13 particles with the Yukawa repulsion exp(−5r)/r in a periodic 3D cell

13 identical classical particles lie in a periodic cell of volume 13, which is a 1 : 1 : 2 box. They and their images interact by v(r) = exp(−5r)/r. Enclose e₀, the least value of the energy per particle e.

Bounds, including those on the frustration, are rounded outwards (lower ones down, upper ones up). Gaps come from the printed bounds.

The edges are 1.866, 1.866, 3.733, and the wave exp(2πik·x) with indices (n₁ n₂ n₃) has k² = q/13.932, where q = 4n₁² + 4n₂² + n₃². Take Ewald's split v = s + w with s = ∫ exp(−τr²) exp(−6.25/τ) dτ/√(πτ) over τ > π, and let a hat denote the Fourier transform. Then e = b + ½ Σ s(r) + ½ Σ m ŵ(k). The first sum is over a particle's partners and images, averaged over particles, and the second over k ≠ 0, with m = |Σ exp(2πik·x)|²/169. The constant is b = [ŵ(0) − w(0)]/2 = 0.0127881. Both sums are nonnegative, so e₀ ≥ 0.01278.

A Bravais lattice fits if its reciprocal basis has integer indices with determinant ±13. The best found are:
basis | q | first three r (partners) | ½ Σ s | ½ Σ m ŵ | e, at most
(1 0 3) (1 −1 −3) (0 2 −1) | 13, 17, 17 | 1.005 (2), 1.045 (2), 1.13 (2) | 0.006241 | 0.003080 | 0.022110
(1 −1 −2) (1 1 −3) (1 0 4) | 12, 17, 20 | 0.93 (2), 1.074 (2), 1.13 (2) | 0.00765 | 0.00349 | 0.02393
(1 −1 −2) (1 0 3) (1 2 0) | 12, 13, 20 | 0.885 (2), 1.074 (2), 1.121 (2) | 0.00958 | 0.00402 | 0.02639
(1 −1 −1) (2 1 0) (1 0 4) | 9, 20, 20 | 0.919 (2), 0.963 (2), 1.015 (2) | 0.01110 | 0.00532 | 0.02921
The best of 304 numerical descents is lower by 0.000358. A particle's nearest partners average 0.46 at 0.95–0.96, 0.31 at 0.98, 0.31 at 0.99, 6.92 at 1.07–1.14, 0.77 at 1.18–1.19 and 0.92 at 1.20–1.21, and its verified energy gives e₀ ≤ 0.021752.

Following Delsarte and Yudin, move a function g(x) = Σ g_k cos(2πk·x)/13 from the first sum to the second. Both stay nonnegative if g lies below s summed over images and g_k ≥ −ŵ(k), and the bound rises by [g₀ − g(0)]/2. Linear programs find g, and Taylor bounds on boxes prove the inequality. Gaps are relative to the 0.00896 between b and the upper bound. Unused waves have g_k = 0, so their ½ Σ m ŵ is dropped, which is listed for the best trial on the same scale. The relaxed (dual) optimum can give an unused wave an impossible m ≤ −0.002, and the first with k² < 5.5 is named.
q up to | waves | lower bound | gap | dropped | violated | seconds
5 | 16 | 0.01550 | 70% | 32% | m(1 0 2) = −0.40 | 0.09
9 | 38 | 0.01766 | 46% | 31% | m(1 1 2) = −0.094 | 0.1
17 | 76 | 0.01952 | 25% | 4.7% | m(0 0 5) = −0.28 | 0.3
33 | 202 | 0.02053 | 14% | under 0.1% | m(2 2 2) = −0.13 | 0.5
49 | 370 | 0.02069 | 12% | under 0.1% | m(1 1 7) = −0.019 | 0.8
68 | 592 | 0.020699 | 12% | under 0.1% | m(3 3 1) = −0.0046 | 1.0
So 0.020699 ≤ e₀ ≤ 0.021752.

Some waves of the best certificate, with m averaged over those related by symmetry (uncertified; 0 means zero within the solvers' tolerance):
indices | number | q | k | ŵ | ŵ + g_k | m, relaxed | m, trial
(0 0 1) | 2 | 1 | 0.268 | 0.0493 | 0.0669 | 0 | 2×10⁻⁵
(0 0 2) | 2 | 4 | 0.536 | 0.0192 | 0.0251 | 0 | 1×10⁻⁵
(1 0 0) | 4 | 4 | 0.536 | 0.0192 | 0.0253 | 0 | 0.0022
(1 0 1) | 8 | 5 | 0.599 | 0.0142 | 0.0176 | 0 | 6×10⁻⁵
(1 0 2) | 8 | 8 | 0.758 | 0.00594 | 0.00582 | 0 | 0.00042
(1 1 0) | 4 | 8 | 0.758 | 0.00594 | 0.00575 | 0 | 0.00081
(0 0 3) | 2 | 9 | 0.804 | 0.00447 | 0.00411 | 0 | 1×10⁻⁵
(1 1 1) | 8 | 9 | 0.804 | 0.00447 | 0.00360 | 0 | 0.0032
(1 1 2) | 8 | 12 | 0.928 | 0.00195 | 0.00033 | 0 | 0.0002
(1 0 3) | 8 | 13 | 0.966 | 0.00148 | 0 | 0.016 | 0.065
(0 0 4) | 2 | 16 | 1.072 | 0.000662 | 7.5×10⁻⁵ | 0 | 3×10⁻⁶
(2 0 0) | 4 | 16 | 1.072 | 0.000662 | 0 | 0.61 | 0.50
(1 1 3) | 8 | 17 | 1.105 | 0.000508 | 0 | 0.63 | 0.58
(2 0 1) | 8 | 17 | 1.105 | 0.000508 | 0 | 0.0071 | 0.075
(1 0 4) | 8 | 20 | 1.198 | 0.000231 | 0 | 0.14 | 0.079
(2 0 2) | 8 | 20 | 1.198 | 0.000231 | 0 | 0.0026 | 0.0048
(2 1 0) | 8 | 20 | 1.198 | 0.000231 | 0 | 0.044 | 0.16
(2 1 1) | 16 | 21 | 1.228 | 0.000179 | 0 | 0.15 | 0.086
(1 1 4) | 8 | 24 | 1.313 | 8.25×10⁻⁵ | 0 | 0.098 | 0.14
(2 1 2) | 16 | 24 | 1.313 | 8.25×10⁻⁵ | 0 | 0.075 | 0.0066
Over all waves, and from unrounded values, the trial's ½ Σ (ŵ + g_k) m is 37% of the gap, with 11% from (1 0 0), and its pairs' s − g is the rest.

The infinite fcc crystal has e = 0.020628. This cell provably frustrates it, by between 7.1×10⁻⁵ and 0.0012 per particle.